Stark shift of ethylsilane at 150 kV/cm

Treat ethylsilane (SMILES CC[SiH3]) as a rigid rotor with principal axes a, b and c, ignoring nuclear spin. Its calculated dipole (B3LYP/def2-SVPD) is 0.75 D along the a axis and 0.35 D along the b axis. With no angular momentum about the field, a state is a function of the field's direction n = (x, y, z) in the frame (a, b, c). In GHz, with its rounded rotational constants, a coupling of 0.5034 per D·kV/cm and L = −i n×∇ on the unit sphere,

H = 23.5 L_x² + 4.76 L_y² + 4.38 L_z² − 56.6x − 26.4y.

Bound its lowest eigenvalue E, and how well 150 kV/cm orients the dipole. All claims are about this model, not about experiment.

Bounds, including derived ones and any figure marked "at least", are rounded outwards (lower ones down, upper ones up), and the field term's minimum is rounded down. Gaps and percentages come from the printed bounds.

The field term alone gives E ≥ −62.4542. To use the kinetic energy, take Barta's bound E ≥ min Hψ/ψ with ψ = exp(k·n). The linear part of this local energy is (9.14k_x − 56.6)x + (27.88k_y − 26.4)y, when k_z = 0, and the rest is −23.5(n×k)_x² − 4.76(n×k)_y² − 4.38(n×k)_z². Cancelling the linear part, with k ≈ (6.19, 0.947, 0), proves E ≥ −204, worse than before. The better choice k = (2, 0.53, 0) has

Hψ/ψ ≈ −38.32x − 11.624y − 1.23x² + 9.286xy − 17.52y² − 25.641z².

Add 25.65(x² + y² + z² − 1), which is zero, and complete the squares:

24.42(x + 0.1901y − 0.7846)² + 7.247(y − 0.2993)² + 0.00885z² − 41.332.

Done in exact fractions, this gives E ≥ −41.34.

From above, k = (2.35, 0.6, 0) has |⟨n⟩| = coth 2|k| − 1/(2|k|) = 0.7939697, with |k| = 2.425387, and energy (0.7939697/2.425387)(4.57·2.35² + 13.94·0.6² − 56.6·2.35 − 26.4·0.6). Hence E ≤ −38.822.

For a convergent ladder, keep the spherical harmonics up to J, and within the rest replace the field term by its minimum, about −62.4542. That lowers H and leaves only shell J + 1 coupled; higher shells lie above 4.38(J + 2)(J + 3) − 62.4542. At J = 0 the coupled levels solve E = −56.6²/[3(−53.31 − E)] − 26.4²/[3(−34.57 − E)], the rest of shell 1 lies at −34.19, and the bound is the least of all these.

J | lower | Ritz (upper) | gap/|E| | time
0 | −71 | 0 | 182% | 4 ms
1 | −56 | −30 | 67% | 4 ms
2 | −41.4 | −37.7 | 9.5% | 5 ms
3 | −39.00 | −38.82 | 0.46% | 5 ms
4 | −38.9171 | −38.9118 | 0.014% | 6 ms
5 | −38.915433 | −38.915336 | 0.00025% | 8 ms
6 | −38.915410 | −38.915408 | 5.1×10⁻⁶% | 10 ms

So the exponentials miss E by 6.2% from below and 0.24% from above, and the ladder passes them at J = 3 and J = 4. Second-order perturbation theory, −(56.6²/9.14 + 26.4²/27.88)/3 = −125.2, is too low by at least 86. Harmonic libration about the field, with quanta 23.39 and 31.82, gives half their sum less 62.4542, or −34.85, too high by at least 4.0. Taken alone, the dipole along a gives [−36.210, −36.209] and the dipole along b gives [−7.1843, −7.1842]; their sum is too low by at least 4.4.

E is concave in the field, and its slope against the relative field is −√(56.6² + 26.4²)⟨cos⟩, for the angle between dipole and field. At 148.5 and 151.5 kV/cm it is at least −38.42753 and −39.40397, against at most −38.9154 midway. So (−38.42753 + 38.9154)/0.01 ≤ √(56.6² + 26.4²)⟨cos⟩ ≤ (−38.9154 + 39.40397)/0.01, and for ethylsilane ⟨cos⟩ lies in [0.7811, 0.7823]. The last Ritz state has ⟨n⟩ = (0.767, 0.204, 0), uncertified, for a dipole along (0.906, 0.423, 0). The next eigenvalue of this H, 9.14 above E without a field, lies in [−5.688682, −5.688608] by the last row's matrices, which is 33.2267 to 33.2269 above it.

Gaps and ratios use the printed bounds unless stated. Intermediate decimals and uncertified values are each rounded from full precision. The comparisons with E use the table's best bounds, which are tighter than the worked exponentials'.